Quantum Max Cut on a 4-regular graph with 9 vertices and 18 edges, with weights

On 9 qubits, hᵢⱼ = (1 − SWAPᵢⱼ)/2 projects on a singlet. Bound the top eigenvalue λ of Σ w hᵢⱼ over the 18 edges:
w = 3 on 1–5, 1–9, 2–3, 2–4, 4–5, 8–9
w = 2 on 1–8, 2–7, 5–6, 6–7, 6–9, 7–8
w = 1 on 1–2, 3–4, 3–5, 3–6, 4–8, 7–9

Bounds are rounded outwards (lower ones down, upper ones up). Percentages come from the printed bounds, and the share of λ that the matching achieves is rounded down.

Any state's score bounds λ from below. A maximum cut, {1,3,4,7,9} | {2,5,6,8}, misses 1–9, 3–4, 5–6, 7–9, and scores 29/2 as a product state. Singlets on the matching 1–9, 2–3, 4–5, 6–7 leave 1/4 on the other edges, and score 11 + 25/4 = 17.25.

From above, a star of d edges has Σh ≤ (d+1)/2, so the positive parts of 2⟨h⟩ − 1 form a fractional matching. Its dual, yᵢ + yⱼ ≥ w with y = 2 on {2,5,9} and 1 on {1,3,4,6,7,8}, gives λ ≤ (36 + 12)/2 = 24.

Squares of Hermitian operators are nonnegative, and expand by h² = h and {hᵢⱼ, hᵢₖ} = (hᵢⱼ + hᵢₖ − hⱼₖ)/2.
  (5 − h₁₂ − 3(h₁₅ + h₁₉))² = 25 − 6h₁₂ − 15(h₁₅ + h₁₉) − 1.5(h₂₅ + h₂₉) − 4.5h₅₉, weight 8
  (4 − (h₁₂ + h₂₇) − 2(h₂₃ + h₂₄))² = 16 − 4.5(h₁₂ + h₂₇) − 8(h₂₃ + h₂₄) − (h₁₃ + h₁₄ + h₃₇ + h₄₇) − 0.5h₁₇ − 2h₃₄, weight 10
  (8 − h₁₂ − 5h₂₃ − 4h₂₄ − 2h₂₇)² = 64 − 9.5h₁₂ − 37.5h₂₃ − 32h₂₄ − 18h₂₇ − 2.5h₁₃ − 2h₁₄ − h₁₇ − 10h₃₄ − 5h₃₇ − 4h₄₇, weight 22
  (2 − (h₂₄ + h₄₅ + h₄₈))² = 4 − 2(h₂₄ + h₄₅ + h₄₈) − 0.5(h₂₅ + h₂₈ + h₅₈), weight 61
  (7 − 4(h₁₅ + h₄₅) − h₃₅ − 2h₅₆)² = 49 − 26(h₁₅ + h₄₅) − 8(h₃₅ + h₁₄) − 15h₅₆ − 2(h₁₃ + h₃₄) − 4(h₁₆ + h₄₆) − h₃₆, weight 30
  (5 − 2(h₃₆ + h₆₇) − h₅₆ − 3h₆₉)² = 25 − 10(h₃₆ + h₆₇) − 5.5h₅₆ − 13.5h₆₉ − (h₃₅ + h₅₇) − 2h₃₇ − 3(h₃₉ + h₇₉) − 1.5h₅₉, weight 24
  (5 − (h₂₇ + h₇₉) − 3(h₆₇ + h₇₈))² = 25 − 5.5(h₂₇ + h₇₉) − 13.5(h₆₇ + h₇₈) − 1.5(h₂₆ + h₂₈ + h₆₉ + h₈₉) − 0.5h₂₉ − 4.5h₆₈, weight 16
  (8 − 2h₂₇ − 4h₆₇ − 5h₇₈ − h₇₉)² = 64 − 18h₂₇ − 32h₆₇ − 37.5h₇₈ − 9.5h₇₉ − 4h₂₆ − 5h₂₈ − h₂₉ − 10h₆₈ − 2h₆₉ − 2.5h₈₉, weight 4
  (6 − 3h₄₈ − 4h₇₈ − 2h₈₉)² = 36 − 18h₄₈ − 22h₇₈ − 13h₈₉ − 6h₄₇ − 3h₄₉ − 4h₇₉, weight 10
  (7 − 4(h₁₉ + h₆₉) − h₇₉ − 3h₈₉)² = 49 − 24(h₁₉ + h₆₉) − 7.5h₇₉ − 19.5h₈₉ − 8h₁₆ − 2(h₁₇ + h₆₇) − 6(h₁₈ + h₆₈) − 1.5h₇₈, weight 10
  (3 − 2(h₁₈ + h₁₉ + h₈₉))² = 9 − 6(h₁₈ + h₁₉ + h₈₉), weight 91
  (3 − 2(h₃₅ + h₃₆ + h₅₆))² = 9 − 6(h₃₅ + h₃₆ + h₅₆), weight 5
The weighted sum is ≥ 0, with constant 8×25 + 10×16 + 22×64 + 61×4 + 30×49 + 24×25 + 16×25 + 4×64 + 10×36 + 10×49 + 91×9 + 5×9 = 6452. Dropping non-edges, each coefficient of −h should reach 302w:
  1–2: 8×6 + 10×4.5 + 22×9.5 = 302
  1–5: 8×15 + 30×26 = 900, short by 6
  1–8: 10×6 + 91×6 = 606
  1–9: 8×15 + 10×24 + 91×6 = 906
  2–3: 10×8 + 22×37.5 = 905, short by 1
  2–4: 10×8 + 22×32 + 61×2 = 906
  2–7: 10×4.5 + 22×18 + 16×5.5 + 4×18 = 601, short by 3
  3–4: 10×2 + 22×10 + 30×2 = 300, short by 2
  3–5: 30×8 + 24×1 + 5×6 = 294, short by 8
  3–6: 30×1 + 24×10 + 5×6 = 300, short by 2
  4–5: 61×2 + 30×26 = 902, short by 4
  4–8: 61×2 + 10×18 = 302
  5–6: 30×15 + 24×5.5 + 5×6 = 612
  6–7: 24×10 + 16×13.5 + 4×32 + 10×2 = 604
  6–9: 24×13.5 + 16×1.5 + 4×2 + 10×24 = 596, short by 8
  7–8: 16×13.5 + 4×37.5 + 10×22 + 10×1.5 = 601, short by 3
  7–9: 24×3 + 16×5.5 + 4×9.5 + 10×4 + 10×7.5 = 313
  8–9: 16×1.5 + 4×2.5 + 10×13 + 10×19.5 + 91×6 = 905, short by 1
Since h ≤ 1, λ ≤ (6452 + 38)/302 < 21.4901.

Diagonalization certifies 19.89264 ≤ λ ≤ 19.89265. Measured from the lower end, the stars are 21% off and these squares 8.0%. At level k of a hierarchy, a semidefinite program finds the best sum of squares of degree-k polynomials in Paulis or swaps:
  Pauli level 1 (36 moments): λ ≤ 27.5862, 39% off
  swap level 1 (414 moments): λ ≤ 20.2813, 2.0% off
  Pauli level 2 (414 moments, 0.2 s): λ ≤ 20.0322, 0.70% off
  swap level 1 plus products of two edges (1720 moments, 6 s): λ ≤ 19.89265, <0.001% off

Uncertified ⟨h⟩ at swap level 1 (in brackets, the top eigenstate): 0.39 (0.44) on 1–2, 0.71 (0.76) on 1–5, 0.28 (0.29) on 1–8, 0.59 (0.46) on 1–9, 0.74 (0.76) on 2–3, 0.65 (0.64) on 2–4, 0.50 (0.46) on 2–7, 0.07 (0.03) on 3–4, 0.38 (0.42) on 3–5, 0.48 (0.34) on 3–6, 0.69 (0.64) on 4–5, 0.45 (0.38) on 4–8, 0.43 (0.42) on 5–6, 0.63 (0.61) on 6–7, 0.69 (0.74) on 6–9, 0.75 (0.75) on 7–8, 0.10 (0.06) on 7–9, 0.56 (0.64) on 8–9. The relaxation puts 12.193 on the 36 pairs within {1…9}, where a total spin ≥ 1/2 allows (9 − 1)(9 + 3)/8 = 12. That constraint alone gives 20.1745, closing 27% of the gap.

Total spin 9/2 scores 0. For each lower total spin S, the top eigenvalue, and its bound from swap level 1 with ⟨hS²⟩ = S(S+1)⟨h⟩ imposed:
  S = 7/2, irrep [8,1], dimension 9 − 1 = 8: 7.477; bound 7.481
  S = 5/2, irrep [7,2], dimension 36 − 9 = 27: 13.300; bound 13.763
  S = 3/2, irrep [6,3], dimension 84 − 36 = 48: 17.745; bound 18.079
  S = 1/2, irrep [5,4], dimension 126 − 84 = 42: 19.893; bound 20.166
Only S = 1/2 has a bound reaching λ.

By the printed squares alone, the matching achieves 17.25/21.4901 ≥ 80.2% of λ.